The saturation field of a spin-½ Heisenberg strip with three sites, one square and one pendant spin per cell

Each cell n ∈ ℤ has spins aₙ, bₙ and cₙ of length ½ (ħ = 1), and

H = H₀ − h Sᶻ_total, with H₀ = Σₙ [−aₙ·bₙ + aₙ·bₙ₊₁ + bₙ·aₙ₊₁ − bₙ·cₙ].

Bracket h_sat, the least h at which the polarized state is a ground state.

Bounds are rounded outwards (lower ones down, upper ones up), but values after ≈ are rounded to the nearest.

The polarized state has ⟨H₀⟩ = −2 × 1/4 + 2 × 1/4 = 0 per cell. A magnon (one spin lowered by a step) of momentum k costs an eigenvalue of h + T, where the Hermitian matrix T has

T_aa = −0.5, T_bb = 0, T_cc = 0.5, T_ab = −0.5 + cos k, T_ac = 0, T_bc = −0.5.

With u = cos k, det(h + T) = h³ − u²h + uh − 0.75h − 0.5u² + 0.5u. This is h(h² − 0.75) at k = 0 and h³ − 2.75h − 1 at k = π. Over all k, the largest root in h occurs at k = π. Below it a magnon lowers the energy, so h_sat ≥ h₁ ≈ 1.81671.

For each spin let ν = ½ − Sᶻ and β = S⁺. Then, summing the quadratic form over sites, H = const + β†(h + T)β + V, with

V = Σₙ [−ν(aₙ)ν(bₙ) + ν(aₙ)ν(bₙ₊₁) + ν(bₙ)ν(aₙ₊₁) − ν(bₙ)ν(cₙ)].

Magnons attract through ν(aₙ)ν(bₙ) and ν(bₙ)ν(cₙ), so h₁ might not suffice.

From above, H is the sum of the translates of

K = −(1/2) (a₁·b₁ + a₂·b₂) + a₁·b₂ + b₁·a₂ − b₁·c₁ − h[(1/2) (aᶻ₁ + aᶻ₂ + bᶻ₁ + bᶻ₂) + cᶻ₁],

whose polarized state lies below all its states with 1, 2, 3 and 4 magnons beyond h ≈ 1.860, 1.667, 0.861 and 0.377 respectively (no larger number needs more than the highest of these), so h_sat ≤ 1.860. Adding to K the best terms that cancel between translates gives 1.81672.

So 1.81671 ≤ h_sat ≤ 1.81672, which is within 0.00001 of h₁. The upper bound comes from K with the best terms added, by a separate certificate that is not printed.

With coupling g on aₙ·bₙ + bₙ·cₙ, the cluster c₁…c₃ confirms each h₁ as h_sat to 0.00001:

g | h₁ | reached at
−0.25 | 1.9428 | k = π
−0.5 | 1.8944 | k = π
−1.5 | 1.7568 | k = π
−2 | 1.7093 | k = π
−3 | 1.6389 | k = π